The mixture A₅B in a one-dimensional trap, with contact forces

Five bosons A of mass 1 and one particle B of mass 4 move in ℝ, each with p²/2m + ½mx² (ħ = ω = 1). A pair at distance r has V = 0.25δ(r) for AA and V = 0.25δ(r) for AB. E is the ground-state energy.

Bounds, including those on the pairs' levels, are rounded outwards (lower ones down, upper ones up). The gap and its percentage come from the printed numbers.

The total mass is 5 + 4 = 9. Post's identity makes H − 1/2 a sum of pair terms ½wp² + ½kr² + V, with k = mm′/9 and w = (m + m′)²/(9mm′). For gδ(r) the lowest level is η√(wk), where 2Γ(¾ − η/2)/Γ(¼ − η/2) = −γ and γ = g/(w³k)^¼.
pair | number | k | w | √(wk) | γ | η | level ≥
AA | 10 | 1/9 | 4/9 | 0.2222 | 0.7955 | 0.8347 | 0.1854
AB | 5 | 4/9 | 25/36 | 0.5556 | 0.4025 | 0.6948 | 0.3860
So E ≥ 0.5 + 10 × 0.1854 + 5 × 0.3860 = 4.2840.

The internal kinetic energy of A₅ can be reshared, since any normalized mix of pᵢ − P/N, pⱼ − P′/N′ and two species' relative momentum is conjugate to r, with P and P′ their total momenta. A share s from N bosons of total mass M gives like pairs w = 4s/M, and n unlike pairs √w = Σ√(s(N − 1)²/Mn) + √((M + M′)²/9MM′n). A gives 0.58 (was 5/9) to AA and 0.42 (was 4/9) to AB (5 ms to optimize).
pair | w, rounded down | √(wk) | γ | η | level ≥
AA | 0.58 × 4/5 ≥ 0.46400 | 0.2271 | 0.7702 | 0.8269 | 0.1877
AB | [√(0.42 × 16/25) + √(9/100)]² ≥ 0.66987 | 0.5456 | 0.4135 | 0.6993 | 0.3815
Now E ≥ 0.5 + 10 × 0.1877 + 5 × 0.3815 = 4.2845.

From above take exp(−½Σar²), with a = 0.074 for AA and 0.37 for AB. A pair has ⟨r²⟩ = (1/2)R and ⟨δ⟩ = 1/√(πR), where R is its resistance in a network of conductances a. Modes within A have stiffness 5 × 0.074 + 1 × 0.37 = 0.74. Energies are rounded up.
pair | R | (1/4)a(1/m + 1/m′) | (1/4)kR | ⟨V⟩ | all such pairs
AA | 2/0.74 ≈ 2.703 | 0.0370 | 0.0751 | 0.0858 | 1.9790
AB | (4/5)/0.74 + 1/1.850 ≈ 1.6216 | 0.1157 | 0.1802 | 0.1108 | 2.0335
With the centre of mass, E ≤ 4.5125.

So 4.2845 ≤ E ≤ 4.5125. The gap 0.2280 is 16% of the trial state's Σ|⟨V⟩| = 1.41, and resharing gained little. Gaussians of the unrounded widths overshoot the reshared levels by totals of 0.1612 for AA and 0.0639 for AB, leaving 0.0029 for the trial state's extra kinetic energy and rounding.

Changing only AB gives:
V for AB | A's share to AB | Post | reshared | upper
−0.25δ(r) | 0.59 | 3.002 | 3.035 | 3.338
0.125δ(r) | 0.43 | 4.034 | 4.035 | 4.231
0.5δ(r) | 0.45 | 4.680 | 4.680 | 5.051